Ground-state bootstrap of two coupled Kerr oscillators and one linear mode

Bosonic modes a, b and c have, with no cut-off on the number of quanta,
  H = a†²a² − a†a + b†²b² − b†b + 2c†c − 2(a†b† + ab) − 2(b†c† + bc).
Bound its lowest eigenvalue E₀ on both sides.

Bounds, including derived ones, are rounded outwards (lower ones down, upper ones up). Widths and growth factors come from the printed numbers.

H conserves a†a − b†b + c†c. Means are taken in a ground state, averaged over all phase rotations that fix H and complex conjugation, so they are real. The equations of motion are
  [a, H] = 2a†a² − a − 2b†
  [b, H] = 2b†b² − 2a† − b − 2c†
  [c, H] = −2b† + 2c
Stationarity, ⟨[O, H]⟩ = 0, gives
  O = ab: 2⟨a†a²b⟩ + 2⟨b†ab²⟩ − 2⟨a†a⟩ − 2⟨ab⟩ − 2⟨c†a⟩ − 2⟨b†b⟩ − 2 = 0
  O = bc: 2⟨b†b²c⟩ − 2⟨c†a⟩ − 2⟨b†b⟩ + ⟨bc⟩ − 2⟨c†c⟩ − 2 = 0
No operator lowers the ground energy, so ⟨O†[H, O]⟩ ≥ 0:
  O = a: −2⟨a†²a²⟩ + ⟨a†a⟩ + 2⟨ab⟩ ≥ 0
  O = a†: 2⟨a†²a²⟩ + 3⟨a†a⟩ − 2⟨ab⟩ − 1 ≥ 0
  O = b: −2⟨b†²b²⟩ + 2⟨ab⟩ + ⟨b†b⟩ + 2⟨bc⟩ ≥ 0
  O = b†: 2⟨b†²b²⟩ − 2⟨ab⟩ + 3⟨b†b⟩ − 2⟨bc⟩ − 1 ≥ 0
  O = a†a: 2⟨ab⟩ ≥ 0
  O = a†b: 2⟨a†²b†a²b⟩ − 2⟨a†b†²ab²⟩ + 2⟨a†a²b⟩ + 4⟨a†b†ab⟩ + 2⟨a†abc⟩ − 2⟨b†ab²⟩ − 2⟨b†²b²⟩ + 4⟨ab⟩ + 2⟨bc⟩ ≥ 0

For a short certificate, H equals −13.4 + Σ v†Gv, where the positive pivots of G's Gaussian elimination show that it is a sum of squares:
  v = (ab, b†b, a†a, a†b†, 1), G = [0.315, 0.2299, 0.3079, −0.0859, −1.8; 0.2299, 0.9708, −0.29885, −0.147, −2.30815; 0.3079, −0.29885, 0.727, −0.0529, −1.22585; −0.0859, −0.147, −0.0529, 0.0407, 0.6247; −1.8, −2.30815, −1.22585, 0.6247, 11.8069], pivots ≈ 0.32, 0.80, 0.085, 0.0017, 0.13
    v†Gv = 0.727a†²a² + 0.255(a†²b†a + a†a²b) − 0.0859(a†²b†² + a²b²) − 0.242a†b†ab + 0.0829(a†b†²b + b†ab²) + 0.9708b†²b² − 1.684a†a − 1.3752(a†b† + ab) − 3.6048b†b + 11.8476
  v = (c†, b, a†), G = [0.974, −1.456, 0.455; −1.456, 2.19, −0.689; 0.455, −0.689, 0.222], pivots ≈ 0.97, 0.013, 0.0037
    v†Gv = 0.222a†a − 0.689(a†b† + ab) + 0.455(a†c + c†a) + 2.19b†b − 1.456(b†c† + bc) + 0.974c†c + 1.196
  v = (c, a, b†), G = [1.026, −0.455, −0.544; −0.455, 0.22, 0.23; −0.544, 0.23, 0.298], pivots ≈ 1.0, 0.018, 0.0026
    v†Gv = 0.22a†a + 0.23(a†b† + ab) − 0.455(a†c + c†a) + 0.298b†b − 0.544(b†c† + bc) + 1.026c†c + 0.298
  v = (a², b†a, b†²), G = [0.273, −0.255, 0.0859; −0.255, 0.242, −0.0829; 0.0859, −0.0829, 0.0292], pivots ≈ 0.27, 0.0038, 3.1×10⁻⁴
    v†Gv = 0.273a†²a² − 0.255(a†²b†a + a†a²b) + 0.0859(a†²b†² + a²b²) + 0.242a†b†ab − 0.0829(a†b†²b + b†ab²) + 0.0292b†²b² + 0.242a†a − 0.1658(a†b† + ab) + 0.1168b†b + 0.0584
So E₀ ≥ −13.4.

By themselves, squares O†O with O above weight 2 add nothing, since their leading terms can't cancel. They count in the rows that impose both ⟨O†O⟩ ≥ 0 and ⟨O†[H, O]⟩ ≥ 0. The weights are 1 for a and b and 2 for c. The table has the least and greatest ⟨H⟩ that the constraints allow, for all O up to a weight, from exactly checked semidefinite duals. The width between them is relative to 3.01, the best upper bound's gain over the best coherent state, whose energy is about −8.333.

constraints | free moments | lower | upper | width | seconds
squares only | 12 | −13.20 | none | — | 0.04
both, weight 2 | 18 | −13.18 | −5.72 | 2.5 | 0.08
both, weight 3 | 45 | −11.54 | −9.80 | 0.58 | 0.5
both, weight 4 | 88 | −11.388 | −11.19 | 0.066 | 1
both, weight 5 | 153 | −11.387 | −11.332 | 0.018 | 11
both, weight 6 | 251 | −11.370 | −11.3383 | 0.011 | 120

A trial state with 18 oscillator states a mode gives E₀ ≤ −11.346. With constraints left out at weight 4, each bound's distance from the opposite end of the best interval, [−11.370, −11.346], grows by the factor in brackets:

restriction | lower | upper
O above weight 2 only annihilates | −13.18 (×44) | −5.72 (×31)
O above weight 2 has at most one creation operator | −11.417 (×1.7) | −10.46 (×5.1)
no O above weight 2 mixes modes | −11.81 (×11) | −6.77 (×26)
⟨O†O⟩ only to weight 3 | −11.414 (×1.6) | −10.98 (×2.2)

With ⟨H⟩ at most the trial state's energy, the constraints bound other means, beside uncertified values.

mean of | certified at weight 4 | an optimum with squares only
a†a | [1.87, 2.04] | 1.99
b†b | [2.574, 2.597] | 2.78
c†c | [1.70, 2.49] | 2.56
a†²a² | [2.45, 2.95] | 2.59
a†b† + ab | [4.53, 4.69] | 4.75
a†b†ab | [5.38, 5.78] | 6.14

The best coherent state, rounded to a = 1.3, b = 1.5 and c = 1.5, gives E₀ ≤ −8.321. The ratio ⟨a†²a²⟩/⟨a†a⟩² is in [0.58, 0.85], so the number distribution is narrower than Poisson's. The covariance of a†a and b†b is positive, in [0.08, 0.97].